Order of two Bloch levels at X in an orthorhombic lattice with space group Pnma

A particle in the infinite continuum has H = −∇² + V, with

V = 1.5 C₁ + C₂ + C₃
C₁ = sin y sin z
C₂ = cos x cos z
C₃ = sin 2x sin y

The coordinates are the phases bᵢ·r of the cell's reciprocal basis, so ∇² = ∂x² + 0.75∂y² + 1.25∂z², with energies in units of ħ²b₁²/2m. Reciprocal vectors G = (h, j, l) have integer entries, and |G|² = h² + 0.75j² + 1.25l².

At Bloch vector k = (1/2, 0, 0), sector A is even under (x, y, z) → (−x + π, y + π, z + π), and odd under (x, −y + π, z). Sector B is even under (x, −y + π, z), and odd under (−x + π, y + π, z + π). Bound their lowest levels, E_A and E_B, and Δ = E_B − E_A.

Bounds are rounded outwards (lower ones down, upper ones up). Percentages, and bounds on Δ for this V, come from the printed numbers.

Term by term V ≥ −(1.5×1 + 1×1 + 1×1) = −3.5, and subdividing the cell proves V ≥ v = −2.67.

Sector A has symmetrized waves of kinetic energy 1, 2.25, 2.25, …, of which 16 are needed.

function | kinetic energy t | mean square
f₁ = cos(x/2) cos y − sin(x/2) cos y | 1 | 1/2
f₂ = cos(x/2 + z) cos y + sin(x/2 − z) cos y | 2.25 | 1/2
f₃ = sin(x/2 + z) cos y + cos(x/2 − z) cos y | 2.25 | 1/2
f₄ = cos(3x/2) cos y + sin(3x/2) cos y | 3 | 1/2
f₅ = cos(x/2) sin 2y + sin(x/2) sin 2y | 3.25 | 1/2
f₆ = cos(3x/2 + z) cos y − sin(3x/2 − z) cos y | 4.25 | 1/2
f₇ = sin(3x/2 + z) cos y − cos(3x/2 − z) cos y | 4.25 | 1/2
f₈ = sin(x/2 + z) sin 2y − cos(x/2 − z) sin 2y | 4.5 | 1/2
f₉ = cos(x/2 + z) sin 2y − sin(x/2 − z) sin 2y | 4.5 | 1/2
f₁₀ = cos(3x/2) sin 2y − sin(3x/2) sin 2y | 5.25 | 1/2
f₁₁ = sin(x/2 + 2z) cos y − cos(x/2 − 2z) cos y | 6 | 1/2
f₁₂ = cos(3x/2 + z) sin 2y + sin(3x/2 − z) sin 2y | 6.5 | 1/2
f₁₃ = cos(3x/2 + 2z) cos y + sin(3x/2 − 2z) cos y | 8 | 1/2
f₁₄ = sin(x/2 + 2z) sin 2y + cos(x/2 − 2z) sin 2y | 8.25 | 1/2
f₁₅ = cos(5x/2) sin 2y + sin(5x/2) sin 2y | 9.25 | 1/2
f₁₆ = sin(5x/2 + z) sin 2y − cos(5x/2 − z) sin 2y | 10.5 | 1/2

C₁f₁ = (1/4) f₈ + (1/4) f₉
C₂f₁ = (1/4) f₂ + (1/4) f₃ + (1/4) f₆ − (1/4) f₇
C₃f₁ = −(1/4) f₁₀ + (1/4) f₁₅
Vf₁ = 0.25 f₂ + 0.25 f₃ + 0.25 f₆ − 0.25 f₇ + 0.375 f₈ + 0.375 f₉ − 0.25 f₁₀ + 0.25 f₁₅
C₁f₂ = −(1/4) f₅ + (1/4) f₁₄
C₂f₂ = (1/4) f₁ + (1/4) f₄ − (1/4) f₁₁ + (1/4) f₁₃
C₃f₂ = (1/4) f₁₂ + (1/4) f₁₆
Vf₂ = 0.25 f₁ + 0.25 f₄ − 0.375 f₅ − 0.25 f₁₁ + 0.25 f₁₂ + 0.25 f₁₃ + 0.375 f₁₄ + 0.25 f₁₆

So f₁ has energy θ = 1, and squared couplings (after normalization) w₂ = 0.25² = 0.0625, w₃ = 0.25² = 0.0625, w₆ = 0.25² = 0.0625, w₇ = 0.25² = 0.0625, w₈ = 0.375² = 0.140625, w₉ = 0.375² = 0.140625, w₁₀ = 0.25² = 0.0625 and w₁₅ = 0.25² = 0.0625. Orthogonal to f₁ and f₂, H ≥ t + v ≥ 2.25 − 2.67 = −0.42. So E = −0.48 is a lower bound if the Schur complement of H − E on f₁ and f₂ is nonnegative. Each other function lowers that by at most the product of its couplings over t + v − E, which leaves 1/2 × [[a, b], [b, c]], with
a = 1.48 − 0.0625/0.06 − 0.125/2.06 − 0.28125/2.31 − 0.0625/3.06 − 0.0625/7.06 ≥ 0.226
c = 2.73 − 0.0625/0.81 − 0.140625/1.06 − 0.0625/3.81 − 0.0625/4.31 − 0.0625/5.81 − 0.140625/6.06 − 0.0625/8.31 ≥ 2.447
b = 0.25
As a > 0 and ac ≥ b², E_A ≥ −0.48. From above, f₁ + u f₂ has energy (1 + 0.5 u + 2.25 u²)/(1 + u²), and u = −0.19 gives E_A ≤ 0.96.

Sector B starts at t = 0.25, 1, 1.5, …, of which 18 are needed.

function | t | mean square
g₁ = cos(x/2) − sin(x/2) | 0.25 | 1
g₂ = cos(x/2) sin y + sin(x/2) sin y | 1 | 1/2
g₃ = cos(x/2 + z) + sin(x/2 − z) | 1.5 | 1
g₄ = sin(x/2 + z) + cos(x/2 − z) | 1.5 | 1
g₅ = sin(x/2 + z) sin y − cos(x/2 − z) sin y | 2.25 | 1/2
g₆ = cos(x/2 + z) sin y − sin(x/2 − z) sin y | 2.25 | 1/2
g₇ = cos(3x/2) sin y − sin(3x/2) sin y | 3 | 1/2
g₈ = cos(x/2) cos 2y − sin(x/2) cos 2y | 3.25 | 1/2
g₉ = cos(3x/2 + z) − sin(3x/2 − z) | 3.5 | 1
g₁₀ = sin(3x/2 + z) − cos(3x/2 − z) | 3.5 | 1
g₁₁ = cos(x/2 + 2z) − sin(x/2 − 2z) | 5.25 | 1
g₁₂ = cos(x/2 + 2z) sin y + sin(x/2 − 2z) sin y | 6 | 1/2
g₁₃ = sin(3x/2 + z) cos 2y − cos(3x/2 − z) cos 2y | 6.5 | 1/2
g₁₄ = cos(5x/2) sin y + sin(5x/2) sin y | 7 | 1/2
g₁₅ = cos(5x/2 + z) + sin(5x/2 − z) | 7.5 | 1
g₁₆ = sin(3x/2 + 2z) sin y − cos(3x/2 − 2z) sin y | 8 | 1/2
g₁₇ = cos(x/2 + 2z) cos 2y − sin(x/2 − 2z) cos 2y | 8.25 | 1/2
g₁₈ = cos(5x/2 + z) cos 2y + sin(5x/2 − z) cos 2y | 10.5 | 1/2

C₁g₁ = (1/2) g₅ + (1/2) g₆
C₂g₁ = (1/4) g₃ + (1/4) g₄ + (1/4) g₉ − (1/4) g₁₀
C₃g₁ = −(1/2) g₇ + (1/2) g₁₄
Vg₁ = 0.25 g₃ + 0.25 g₄ + 0.75 g₅ + 0.75 g₆ − 0.5 g₇ + 0.25 g₉ − 0.25 g₁₀ + 0.5 g₁₄
C₁g₅ = (1/4) g₁ − (1/4) g₈ − (1/4) g₁₁ + (1/4) g₁₇
C₂g₅ = −(1/4) g₂ − (1/4) g₇ − (1/4) g₁₂ + (1/4) g₁₆
C₃g₅ = −(1/4) g₁₀ + (1/4) g₁₃ − (1/4) g₁₅ + (1/4) g₁₈
Vg₅ = 0.375 g₁ − 0.25 g₂ − 0.25 g₇ − 0.375 g₈ − 0.25 g₁₀ − 0.375 g₁₁ − 0.25 g₁₂ + 0.25 g₁₃ − 0.25 g₁₅ + 0.25 g₁₆ + 0.375 g₁₇ + 0.25 g₁₈

Here θ = 0.25, and w₃ = 0.25² = 0.0625, w₄ = 0.25² = 0.0625, w₅ = 0.75²/2 = 0.28125, w₆ = 0.75²/2 = 0.28125, w₇ = 0.5²/2 = 0.125, w₉ = 0.25² = 0.0625, w₁₀ = 0.25² = 0.0625 and w₁₄ = 0.5²/2 = 0.125. Keeping g₁ and g₅, with E = −1.69 below 1 − 2.67:
a = 1.94 − 0.125/0.52 − 0.28125/1.27 − 0.125/2.02 − 0.125/2.52 − 0.125/6.02 ≥ 1.345
c = 1.97 − 0.03125/0.02 − 0.03125/2.02 − 0.0703125/2.27 − 0.0625/2.52 − 0.140625/4.27 − 0.03125/5.02 − 0.03125/5.52 − 0.0625/6.52 − 0.03125/7.02 − 0.0703125/7.27 − 0.03125/9.52 ≥ 0.264
|b| = |0.375 − 0.0625/2.02 − 0.0625/2.52| ≤ 0.32
As a > 0 and ac ≥ b², E_B ≥ −1.69. From above, g₁ + u g₅ has energy (0.25 + 0.75 u + 1.125 u²)/(1 + 0.5 u²), and u = −0.35 gives E_B ≤ 0.12.

So far −2.65 ≤ Δ ≤ 0.6, which leaves the order open. Now let P project on a sector's n functions of least kinetic energy, listed above or not. Ritz's upper bound ignores the rest. Schur's lower bound keeps the couplings to them, but lowers V to −2.67 among them. Aronszajn's lowers W = V + 2.67 ≥ 0 to WP(PWP)⁻¹PW, and also bounds the second level, which Temple's inequality needs.

sector | n | Ritz (upper) | Schur | Aronszajn | Temple | (upper − best lower)/splitting | time
A | 1 | 1.00 | −0.52 | −0.47 | no bound | 152% | 4 ms
A | 3 | 0.91 | 0.25 | 0.30 | no bound | 63% | 4 ms
A | 7 | 0.87 | 0.60 | 0.63 | 0.37 | 25% | 4 ms
A | 16 | 0.782 | 0.763 | 0.764 | 0.687 | 1.9% | 5 ms
A | 36 | 0.76915 | 0.76869 | 0.76870 | 0.76447 | 0.046% | 7 ms
A | 80 | 0.768778 | 0.768766 | 0.768766 | 0.768574 | 0.0012% | 16 ms
B | 1 | 0.25 | −1.68 | −1.68 | no bound | 199% | 4 ms
B | 4 | 0.16 | −0.99 | −0.82 | no bound | 101% | 4 ms
B | 9 | −0.11 | −0.32 | −0.29 | −2.05 | 19% | 5 ms
B | 20 | −0.169 | −0.215 | −0.212 | −0.775 | 4.4% | 6 ms
B | 45 | −0.1996 | −0.2008 | −0.2008 | −0.2296 | 0.12% | 9 ms
B | 100 | −0.200516 | −0.200561 | −0.200560 | −0.202596 | 0.0045% | 23 ms
B | 229 | −0.20055583 | −0.20055593 | −0.20055593 | −0.20056332 | 1.0×10⁻⁵% | 0.1 s

Hence −0.96933393 ≤ Δ ≤ −0.96932183, and B is lower. Among all the levels at this k (uncertified), E_A is shared by bands 5 and 6 and E_B is shared by bands 1 and 2.

First-order perturbation theory gives Δ = −0.75. Second order gives 1 − 0.125/1.25 − 0.125/3.25 − 0.28125/3.5 − 0.0625/4.25 − 0.0625/8.25 ≈ 0.7589 for A, which is provably too low, by about 1.0% of |Δ|. For B it gives 0.25 − 0.125/1.25 − 0.5625/2 − 0.125/2.75 − 0.125/3.25 − 0.125/6.75 ≈ −0.2337, which is provably too low, by about 3.4% of |Δ|.

With λV in place of V, the two unrounded second-order sums predict Δ ≈ −0.75 − 0.2426 λ².

λ | predicted | certified Δ
−1 | −0.993 | [−0.970, −0.969]
0.25 | −0.765 | [−0.766, −0.765]
0.5 | −0.811 | [−0.809, −0.808]
1 | −0.993 | [−0.970, −0.969]
2 | −1.72 | [−1.48, −1.47]
4 | −4.63 | [−2.69, −2.68]